A stack of four layers of electrons

Fermions with the Coulomb interaction fill parallel planes, each with density 1/(πr_s²) and a neutralizing background in that plane, with no tunnelling. In Hartree units, we bound the ground-state energy per particle, ε, for d = 15, 50 and 100.

Layer | Height z | Charge | r_s | Flavours | Principal masses
1 | 0 | −1 | 50 | 4 | 5, 25
2 | d | −1 | 30 | 2 | 1
3 | 3d | −1 | 60 | 2 | 0.5
4 | 4d | −1 | 30 | 2 | 0.5, 1

Bounds on ε are rounded outwards (lower ones down, upper ones up). Gaps and the trial's gain come from the printed numbers.

A layer with ν flavours has kinetic energy at least t = 1/(ν m r_s²), and its Fermi sea has the exchange energy −8/(3π√ν r_s), with m the masses' geometric mean and exchange reduced by the ellipse. From above, each layer is independently a sea, a polarized sea or a crystal (a polarized determinant of Gaussians on a triangular lattice). Let x be its share of the particles.

Layer | Share x | t | Exchange | Best state | Kinetic | Potential
1 | 36/261 | 0.00000894 | −0.00816 | crystal | 0.000415 | −0.02165
2 | 100/261 | 0.000556 | −0.0200 | crystal | 0.00308 | −0.03426
3 | 25/261 | 0.000278 | −0.0100 | crystal | 0.00154 | −0.01713
4 | 100/261 | 0.000786 | −0.0199 | crystal | 0.00394 | −0.03377
So Σxt = 0.00054 and ε ≤ −0.0277.

From below (Onsager, Lieb–Narnhofer), smear each charge of layer i, and its background, over a ball of radius Rᵢ, and let zᵢⱼ be the layers' distances. By Newton's theorem that can only lower repulsion. The smeared energy is positive, once the self-energies 3x/(5R) are added. A sheet's potential is −2πn|z|, so unsmearing the backgrounds costs xᵢ⟨|zᵢⱼ + h − h′| − zᵢⱼ⟩/r_s,j² for each ordered pair of layers, h and h′ being heights in their balls. Within a layer that's 18xR/(35r_s²). For hollow shells 3/5 and 18/35 become 1/2 and 2/3.

d = 15 | 1 | 2 | 3 | 4
R | 30 | 28 | 29 | 30
R/r_s | 0.60 | 0.93 | 0.48 | 1.0
self-energy | 0.00276 | 0.00821 | 0.00198 | 0.00766
own background | 0.00085 | 0.00613 | 0.00040 | 0.00657
The overlap 1–2 (30 + 28 > 15) costs 0.00134, 3–4 (29 + 30 > 15) costs 0.00097, 2–3 (28 + 29 > 30) costs 0.00012 and 2–4 (28 + 30 > 45) costs 0.00001. The remaining overlap 1–3 costs less than 0.00001. So ε ≥ 0.00054 − 0.02061 − 0.01395 − 0.00245, which certifies −0.0365.

d = 50 | 1 | 2 | 3 | 4
R | 47 | 32 | 51 | 32
R/r_s | 0.94 | 1.1 | 0.85 | 1.1
self-energy | 0.00176 | 0.00718 | 0.00113 | 0.00718
own background | 0.00133 | 0.00701 | 0.00070 | 0.00701
The overlap 3–4 (51 + 32 > 50) costs 0.00009 and 1–2 (47 + 32 > 50) costs 0.00008. So ε ≥ 0.00054 − 0.01725 − 0.01605 − 0.00017, which certifies −0.0330.

d = 100 | 1 | 2 | 3 | 4
R | 54 | 32 | 65 | 32
R/r_s | 1.1 | 1.1 | 1.1 | 1.1
self-energy | 0.00153 | 0.00718 | 0.00088 | 0.00718
own background | 0.00153 | 0.00701 | 0.00089 | 0.00701
No two layers' balls overlap. So ε ≥ 0.00054 − 0.01677 − 0.01644, which certifies −0.0327.

ε ≥ | d = 15 | d = 50 | d = 100
equal shells | −0.0381 (R = 23) | −0.0348 (R = 28) | −0.0348 (R = 28)
unequal shells | −0.0381 | −0.0343 | −0.0340
unequal balls | −0.0365 | −0.0330 | −0.0327
best gap/0.0282, the trial's gain over Σxt | 31% | 19% | 18%